Boundary terms in a cluster bound for the spinless t–V model on a chain with triangles, hexagons and four sites per cell at n = 1/2

Spinless fermions move on an infinite one-dimensional lattice with sites A, B, C and D in each cell. Each cell's bonds, with the far end's cell offset in brackets, are of five types:
  α: A–B
  β: A–D, B–D
  γ: C–D
  δ: B–A(1)
  ζ: C–C(1)
Each site has three bonds.

  H = Σ_bonds [−t T_ij + V q_i q_j],

with T_ij = c†_i c_j + h.c. and q_i = n_i − ½. Here t = 1 and V = 2. There are n = 1/2 fermions per site, or 2 per cell, and e is the ground-state energy per site.

Take the cluster A0 B0 C0 D0 A1 B1 C1 D1, with sites numbered 1 to 8 in that order. Sites are named by position, so B1 is site B of cell 1. Which equalities between the means of equivalent operators raise its lower bound on e most, starting from equal weights?

Bounds are rounded outwards (lower ones down, upper ones up). Gaps and percentages come from the printed numbers.

Averaging a ground state over the lattice's symmetries keeps its energy and gives equivalent terms equal means. The equivalent sites are A ~ B. So if a cluster operator h has the same total coefficient, for each type of term, as one cell of H − μ Σ q_i, then 4e = ⟨h⟩, which is at least the lowest level λ of h over all sectors of particle number. Each bound has its own best μ, and a cluster's means refer to a mixture of the lowest states of h with the right density. The cluster has the bonds α 12 56, β 14 24 58 68, γ 34 78, δ 25, ζ 37. Equal weights give
  h = −0.5(T_12 + T_14 + T_24 + T_34 + T_56 + T_58 + T_68 + T_78) − (T_25 + T_37) + (q_1 q_2 + q_1 q_4 + q_2 q_4 + q_3 q_4 + q_5 q_6 + q_5 q_8 + q_6 q_8 + q_7 q_8) + 2(q_2 q_5 + q_3 q_7) − μ[0.5(q_1 + q_2 + q_3 + q_4 + q_5 + q_6 + q_7 + q_8)],
and e ≥ −1.2077 at μ ≈ 0.00. The largest sector has 70 states. Some of the means that should agree are (uncertified)
  T_14 0.927, T_24 0.183;
  q_1 q_4 −0.224, q_2 q_4 −0.009;
  q_1 −0.005, q_2 0.030.

Upper bounds come from trial states. Uncorrelated sites, filled at random, have energy 0. A Hartree–Fock state in a doubled cell (densities that differ by up to 0.52 on equivalent sites) gives e ≤ −0.9726. Matrix-product states of bond dimension 16 and 40 give e ≤ −1.0121 and −1.0127. A gap is the distance from a lower bound to −1.0127, relative to the energy 1.0127 gained over the uncorrelated sites.

If operators F and G are equivalent in the lattice, a multiple of F − G may be added to h, and the best one forces ⟨F⟩ = ⟨G⟩. Below, operators are averaged over the permutations generated by (1 6)(2 5)(3 7)(4 8). For the five types of operator whose means disagree most, among simple ones on up to three orbitals, imposing just the most violated relation gives
  T_14 − T_24, with mean 0.744: e ≥ −1.1324;
  q_2 q_4 − q_1 q_4, with mean 0.215: e ≥ −1.1399;
  q_2 T_14 − q_1 T_24, with mean 0.084: e ≥ −1.1962;
  q_4 T_23 − q_4 T_13, with mean 0.064: e ≥ −1.1988;
  q_1 q_3 − q_2 q_3, with mean 0.044: e ≥ −1.2028.
Each step below makes such trials and keeps the best, reoptimizing all coefficients. An arrow is a translation, and ~ another symmetry.
step | F | G | their sites | ⟨F⟩, ⟨G⟩ before | both after | lower bound | its rise as a share of the starting gap
1 | T_14 | T_24 | A0 D0 ~ B0 D0 | 0.927, 0.183 | 0.497 | −1.1324 | 39%
2 | q_1 T_24 | q_2 T_14 | A0 B0 D0 ~ B0 A0 D0 | 0.006, −0.052 | −0.022 | −1.1282 | 2.2%
3 | q_2 q_4 | q_1 q_4 | B0 D0 ~ A0 D0 | −0.083, −0.121 | −0.102 | −1.1257 | 1.3%
4 | q_1 T_34 | q_2 T_34 | A0 C0 D0 ~ B0 C0 D0 | 0.011, 0.002 | 0.006 | −1.1255 | 0.1%
5 | T_23 | T_13 | B0 C0 ~ A0 C0 | 0.010, −0.014 | 0.010 | −1.1251 | 0.2%
6 | q_1 | q_2 | A0 ~ B0 | 0.041, 0.035 | 0.036 | −1.1250 | 0.1%

At step 2 the largest mismatch, 0.065 between q_1 and q_2, would have gained 0.0015, against 0.0042 for the one kept. Steps 2, 4 and 5 bring in operators that h did not contain. Rounded to three decimals, the final certificate, at μ = 0.745, adds to h
  0.524(T_14 − T_24) + 0.527(q_1 T_24 − q_2 T_14) + 0.515(q_2 q_4 − q_1 q_4) + 0.26(q_1 T_34 − q_2 T_34) + 0.229(T_23 − T_13) + 0.151(q_1 − q_2).
With 0, 1, 2, … fermions the lowest levels are about 4.49, 0.43, −2.54, −4.491, −4.500, −4.39, −3.64, −1.54, 1.51. The proved minimum gives e ≥ −4.4997/4 ≥ −1.1250.

Optimizing the weights of H's terms imposes 3 relations and gives −1.1272. Whole families add to that:
family | more relations | lower bound | share of that gap closed
+ q_k T_ij | 5 | −1.1254 | 1.6%
+ T_ij | 1 | −1.1260 | 1.0%
+ q_i q_j | 1 | −1.1271 | 0.1%
+ the families on up to two orbitals together | 2 | −1.1260 | 1.0%
+ the families on up to three orbitals together | 8 | −1.1249 | 2.0%
The single families' largest mismatches at the optimized weights are q_1 T_24 −0.011 against q_2 T_14 −0.033; T_23 0.009 against T_13 −0.028; q_2 q_3 0.023 against q_1 q_3 0.018.
The family q_k q_i q_j, with one relation, gains next to nothing alone and has no row. The last row took <0.1 s from a warm start, and the six chosen relations reach 99.9% of its gain over their starting point.

The gap 0.1122 of the best bound splits among the terms of H by the difference of their uncertified means:
term | coefficient per site | mean in the bound | in the best trial state | part of the gap
T_ij on α bonds | −0.25 | 0.1372 | 0.2825 | −0.0363
q_i q_j on α bonds | 0.5 | −0.0164 | −0.0368 | −0.0102
T_ij on β bonds | −0.5 | 0.5367 | 0.4272 | 0.0548
q_i q_j on β bonds | 1 | −0.1035 | −0.0788 | 0.0247
T_ij on γ bonds | −0.25 | 0.3506 | 0.5990 | −0.0621
q_i q_j on γ bonds | 0.5 | −0.0799 | −0.1402 | −0.0302
T_ij on δ bonds | −0.25 | 0.7165 | 0.7107 | 0.0015
q_i q_j on δ bonds | 0.5 | −0.1580 | −0.1601 | −0.0011
T_ij on ζ bonds | −0.25 | 0.8687 | 0.4193 | 0.1124
q_i q_j on ζ bonds | 0.5 | −0.2152 | −0.0978 | 0.0587

Result: −1.1249 ≤ e ≤ −1.0127, a gap of 11%. The lower bound comes from adding the families on up to three orbitals together, by a separate certificate that is not shown. The best mean-field energy found, −0.9726, is too high by 0.0401 to 0.1523.